The 5gφ level of FB¹³⁺ at R = 5 bohr

An electron in ℝ³ has H = −½Δ − 9/r_A − 5/r_B in atomic units, with A and B fixed 5 apart. In ξ = (r_A+r_B)/5 and η = (r_B−r_A)/5, 5gφ has axial angular momentum m = 3, no node in ξ and one node in η. We enclose the 5gφ eigenvalue E.

Bounds are rounded outwards (lower ones down, upper ones up). Gaps and percentages come from the printed numbers, unless stated otherwise.

At R = 0 the level is the 5g state of charge 14, at −98/25. 4fφ and 5gφ never cross, so at large R they end at −81/32 (n = 4 on A) and −81/50 (n = 5 on A), 5gφ with parabolic numbers n₁ = 0, n₂ = 1.

With E = −(2/25)p², 2r_Ar_B(H−E) splits into
X = −∂(ξ²−1)∂ + 9/(ξ²−1) + p²(ξ²−1) − 70ξ on ξ > 1 and Y = −∂(1−η²)∂ + 9/(1−η²) + p²(1−η²) − 20η on |η| < 1.
Let α be X's lowest eigenvalue, and β Y's second. Both grow with p, and they cancel at the p of 5gφ. So any p and λ with α ≥ λ ≥ −β prove E ≥ −(2/25)p², and the reverse inequalities prove the reverse.

For a lower bound take p = 5.9 and λ = −45, and put ν = 70/2p = 350/59 and x = 11.8(ξ−1). Expand in Laguerre functions, f = x^(3/2) e^(−x/2) Σ cₖLₖ⁽³⁾(x), whose squared norms go as the binomials C(k+3,3). X is the diagonal 23.6(k+2) − ν(ν−1) − 70, plus D†D with D = x d/dx + x/2 − 291/59, minus 53.1/(x+23.6). D†D is a sum of squares that link neighbouring k. The last term is −9/4 plus more squares, since f²x/(x+23.6) is the minimum of (f−d)² + xd²/23.6 over a second series d with coefficients dₖ. Dropping the squares that reach k ≥ 2 can only lower X + 45. It leaves a diagonal tail ≥ 37.8 and this form, exact in the proof and rounded here:
−9.309c₀² + 57.16c₁² + (3.432c₀ + 4c₁)² + 2.25(c₀ − d₀)² + 9(c₁ − d₁)² + 0.3814(d₀ − d₁)².
Gaussian elimination, here and below on the exact form, gives the pivots 2.63 (d₀), 2.80 (c₀), 9.29 (d₁), 8.89 (c₁). Each negative one counts an eigenvalue under λ, and with no negative pivot, α ≥ −45.

On series Σ (2l+1)uₗPₗ⁽³⁾(η) of associated Legendre functions, Y − 45 has the form Σ C(l+3,6)[(2l+1)(l²+l−65)uₗ² + 20(l+4)(uₗ−uₗ₊₁)² + 34.81(l+4)(l+5)(uₗ−uₗ₊₂)²/(2l+3)]. Dropping the squares that reach l ≥ 10 leaves a tail ≥ 45 and this symmetric 7×7 band matrix:
l | diagonal | to l+1 | to l+2 | pivot
3 | −14.40 | −140 | −216.6 | −14.4
4 | 19.93 | −1120 | −1595 | 1381
5 | 2344 | −5040 | −6748 | 4898
6 | 19762 | −16800 | −21443 | 14811
7 | 98159 | −46200 | −56761 | 55662
8 | 233501 | −110880 | – | 92300
9 | 606541 | – | – | 154536
With one negative pivot, β ≥ 45 and E ≥ −(2/25)(5.9)² ≥ −2.785.

For an upper bound keep every square, but set the coefficients with k ≥ 2 or l ≥ 10 to zero, which can only raise α and β. At p = 5.8, λ = −45.2 and ν = 175/29, X + 45.2 gives
−11.03c₀² + 48.68c₁² + (3.534c₀ + 4c₁)² + 4(2.534c₁)² + 2.25(c₀ − d₀)² + 9(c₁ − d₁)² + 0.3879(d₀ − d₁)² + 1.940d₁²,
which is about −8.6 at (d₀, c₀, d₁, c₁) = (5, 6, −1, −1), so α < −45.2. Y − 45.2 gives Σ C(l+3,6)[(2l+1)(l²+l−65.2)uₗ² + 20(l+4)(uₗ−uₗ₊₁)² + 33.64(l+4)(l+5)(uₗ−uₗ₊₂)²/(2l+3)]:
l | diagonal | to l+1 | to l+2 | pivot
3 | −23.08 | −140 | −209.3 | −23.1
4 | −46.28 | −1120 | −1541 | 803
5 | 2049 | −5040 | −6521 | 3919
6 | 18769 | −16800 | −20722 | 10045
7 | 95394 | −46200 | −54853 | 23761
8 | 358815 | −110880 | – | −81336
9 | 1.111×10⁶ | – | – | 2.37×10⁶
With 2 negative pivots, β < 45.2 and E < −2.691.

Keeping N Laguerre and L Legendre terms, and tuning p, gives these bounds on E. The spreads are the distances between the two bounds on α, and on β, at the true p.
N | L | α spread | β spread | lower | upper | gap/(−E) | time
0 | 0 | – | – | −8.16 | none | – | 7 ms
2 | 3 | 0.7 | 27 | −4.85 | −2.56 | 84% | 10 ms
2 | 5 | 0.7 | 8 | −3.07 | −2.68 | 14% | 10 ms
2 | 7 | 0.7 | 0.6 | −2.764 | −2.711 | 2.0% | 10 ms
3 | 9 | 0.005 | 0.007 | −2.71733 | −2.71680 | 0.020% | 10 ms
4 | 11 | 4×10⁻⁶ | 4×10⁻⁵ | −2.7168689 | −2.7168669 | 7.4×10⁻⁵% | 10 ms
4 | 13 | 4×10⁻⁶ | 1×10⁻⁷ | −2.71686719 | −2.71686702 | 6.3×10⁻⁶% | 10 ms
The first row, with no squares, solves 8p + 35/p − 1225/p² = 72.25. With long cuts but one whole group of squares omitted, the bound is −5.26 without p²(1−η²) (94% too low), −3.87 without 20(1−η) (42% too low), −3.08 without D†D (13% too low) and −2.734 without the differences of the dₖ (0.63% too low).

Uncertified, the eigenfunctions of X and Y for 5gφ have ⟨ξ⟩ = 1.463, ⟨ξ²⟩ = 2.190, ⟨η⟩ = 0.219 and ⟨η²⟩ = 0.216. So ⟨1/r_A⟩ = (2/5)(1.463 + 0.219)/(2.190 − 0.216) = 0.341, ⟨1/r_B⟩ = (2/5)(1.463 − 0.219)/(2.190 − 0.216) = 0.252. Their unrounded values give ⟨−½Δ⟩ = 1.61 and, by the virial theorem, dE/dR = 0.22.

Changing B's charge at R = 5, cuts that reach a gap of 0.01% before rounding give:
Z_B | p | N | L | E
0 | 4.5 | 3 | 10 | [−1.6201, −1.6199]
1.25 | 4.8 | 3 | 10 | [−1.8747, −1.8746]
2.5 | 5.2 | 3 | 10 | [−2.1397, −2.1395]
3.75 | 5.5 | 3 | 10 | [−2.4180, −2.4177]
5 | 5.8 | 3 | 10 | [−2.7171, −2.7168]
6.25 | 6.2 | 4 | 9 | [−3.0634, −3.0631]
7.5 | 6.6 | 4 | 8 | [−3.5303, −3.5301]